The order of 3 forms of C₆H₇NO, by two-sided energy bounds

A. 2-Aminophenol, C₆H₇NO, is the planar ring C(OH)–C(NH₂)–CH–CH–CH–CH, numbered 1 to 6 in that order, with O7 on C1 and N8 on C2. The ring atoms lie on a circle in the yz plane, with z pointing from its centre to C1 and numbers increasing from +z towards +y, and outside bonds are radial (120° angles within substituents, O–H turned towards the next ring atom). It has C1–C2 = 1.43, C2–C3 = 1.40, C3–C4 = 1.40, C4–C5 = 1.40, C5–C6 = 1.40, C6–C1 = 1.39, C1–O7 = 1.36, C2–N8 = 1.39, O–H = 0.97, N–H = 1.01 and C–H = 1.09 Å. Its state is the lowest ¹A′ in Cs, from π₁² π₂² π₃² π₄² π₅².
B. 3-Aminophenol, C₆H₇NO, is the planar ring C(OH)–CH–C(NH₂)–CH–CH–CH, numbered 1 to 6 in that order, with O7 on C1 and N8 on C3. The ring atoms lie on a circle in the yz plane, with z pointing from its centre to C1 and numbers increasing from +z towards +y, and outside bonds are radial (120° angles within substituents, O–H turned towards the next ring atom). It has C1–C2 = 1.41, C2–C3 = 1.41, C3–C4 = 1.41, C4–C5 = 1.39, C5–C6 = 1.40, C6–C1 = 1.40, C1–O7 = 1.35, C3–N8 = 1.38, O–H = 0.97, C–H = 1.09 and N–H = 1.01 Å. Its state is the lowest ¹A′ in Cs, from π₁² π₂² π₃² π₄² π₅².
C. 4-Aminophenol, C₆H₇NO, is the planar ring C(OH)–CH–CH–C(NH₂)–CH–CH, numbered 1 to 6 in that order, with O7 on C1 and N8 on C4. The ring atoms lie on a circle in the yz plane, with z pointing from its centre to C1 and numbers increasing from +z towards +y, and outside bonds are radial (120° angles within substituents, O–H turned towards the next ring atom). It has C1–C2 = 1.41, C2–C3 = 1.40, C3–C4 = 1.41, C4–C5 = 1.41, C5–C6 = 1.40, C6–C1 = 1.39, C1–O7 = 1.36, C4–N8 = 1.39, O–H = 0.97, C–H = 1.09 and N–H = 1.01 Å. Its state is the lowest ¹A′ in Cs, from π₁² π₂² π₃² π₄² π₅².

At each geometry Ĥ is the Coulomb Hamiltonian of 10 π electrons (48 more are frozen) in 8 orbitals: the highest occupied π orbitals of restricted Hartree–Fock in cc-pVDZ, and the virtual combinations that complete the STO-3G π space by largest overlap. Its rounded integrals define a finite-basis problem, not the continuum one. Bound the energy differences, in mEh, from k Lanczos steps on each Hartree–Fock (HF) determinant. Bounds are rounded outwards. Widths are taken from the printed bounds; other table entries, intermediate steps and diagnostics use unrounded values.

As exceptions, Ritz differences, bounds on differences and percentages based on them come from bounds that are already rounded. The percentage after “at least” is rounded down.

Count each spectrum from its own HF energy (−360.604 Eh for A), so that the first Lanczos element is a₁ = 0. Later diagonal elements are a_k, and off-diagonal ones b_k. β is the second level rounded down, proved by an untimed Cholesky factorization of the whole matrix with its lowest state lifted. Percentages are the largest uncertified weights of excitations.
form | HF energy | states | second level | β | largest part of b₁² | b₁ | a₂ | b₂
A | 0 | 1176 | 45% π₅ → π₆ | 171 | 15% π₄ π₅ → π₆ π₇ | 228.40 | 882.18 | 412.96
B | −12.35868 | 1176 | 49% π₅ → π₆ | 177 | 13% π₄ π₅ → π₆ π₇ | 223.14 | 916.52 | 418.47
C | −4.83183 | 1176 | 54% π₅ → π₆ | 166 | 15% π₄ π₅ → π₆ π₇ | 228.24 | 882.28 | 414.08

The lowest Ritz value U is an upper bound, and Temple's U − σ²/(β − U) a lower one. Lehmann's, the best from the same moments, is the lowest level after adding the diagonal element that makes β an eigenvalue. Take k = 2. For B, U = 916.52/2 − √(916.52²/4 + 223.14²) ≈ −51.44, with the residual σ = 418.47×51.44/√(223.14² + 51.44²) = 94.00, so Temple gives −51.44 − 94.00²/228.44 ≈ −90.2. Lehmann's extra element is 177 + 418.47²/(916.52 − 177 + 223.14²/177) = 348.5, which gives −83.7. For C, U = 882.28/2 − √(882.28²/4 + 228.24²) ≈ −55.55, with the residual σ = 414.08×55.55/√(228.24² + 55.55²) = 97.92, so Temple gives −55.55 − 97.92²/221.55 ≈ −98.9. Lehmann's extra element is 166 + 414.08²/(882.28 − 166 + 228.24²/166) = 332.5, which gives −91.6.

To enclose the difference between C and B (uncertified, 3.068), start from that of the HF energies, add a bound on the first one's correlation energy, and subtract the opposite bound on the second's. The correlation energies shown use Lehmann's bound:
k | ms | correlation, B | correlation, C | Ritz difference (no bound) | Temple | Lehmann | width/difference
1 | 3 | [−281.4, 0] | [−313.9, 0] | 7.5 | [−306.4, 289.0] | [−306.4, 289.0] | 190
2 | 5 | [−83.7, −51.4] | [−91.6, −55.5] | 3.4 | [−40.0, 42.3] | [−32.7, 35.8] | 22
3 | 7 | [−67.0, −58.8] | [−72.1, −63.5] | 2.83 | [−9.6, 15.1] | [−5.8, 11.1] | 5.5
4 | 8 | [−62.9, −60.7] | [−67.5, −65.4] | 2.83 | [−0.1, 6.2] | [0.7, 5.1] | 1.4
6 | 11 | [−61.57, −61.36] | [−65.99, −65.88] | 3.01 | [2.86, 3.34] | [2.89, 3.22] | 0.11
8 | 14 | [−61.468, −61.435] | [−65.915, −65.905] | 3.06 | [3.039, 3.132] | [3.046, 3.090] | 0.014
10 | 17 | [−61.453, −61.448] | [−65.910, −65.907] | 3.07 | [3.063, 3.076] | [3.064, 3.073] | 0.0029

Against the uncertified −61.45 and −65.91, the printed upper bounds at k = 4 are off by 0.75 and 0.51, which cancel to 0.24 in their difference. In the enclosure they add, along with Lehmann's 1.45 and 1.59, to 4.3 before its own rounding. The first row to prove that C lies above B is k = 4. Correlation within this space lowers the difference by at least 59%.

form | largest weights (uncertified) | correlation, k = 10 | above B | kJ/mol | CCSD(T), kJ/mol
A | 91% RHF and 1.9% π₄ π₅ → π₆ π₇ | [−65.913, −65.910] | [7.893, 7.902] | [20.72, 20.75] | 21.5
B | 92% RHF and 1.8% π₄ π₅ → π₆ π₇ | [−61.453, −61.448] | 0 | 0 | 0
C | 91% RHF and 2.1% π₄ π₅ → π₆ π₇ | [−65.910, −65.907] | [3.064, 3.073] | [8.04, 8.07] | 11.6

The last column, uncertified, correlates the valence electrons in all of cc-pVDZ. It puts C 44% above the middle of its interval, an effect of the small space that the bounds do not cover.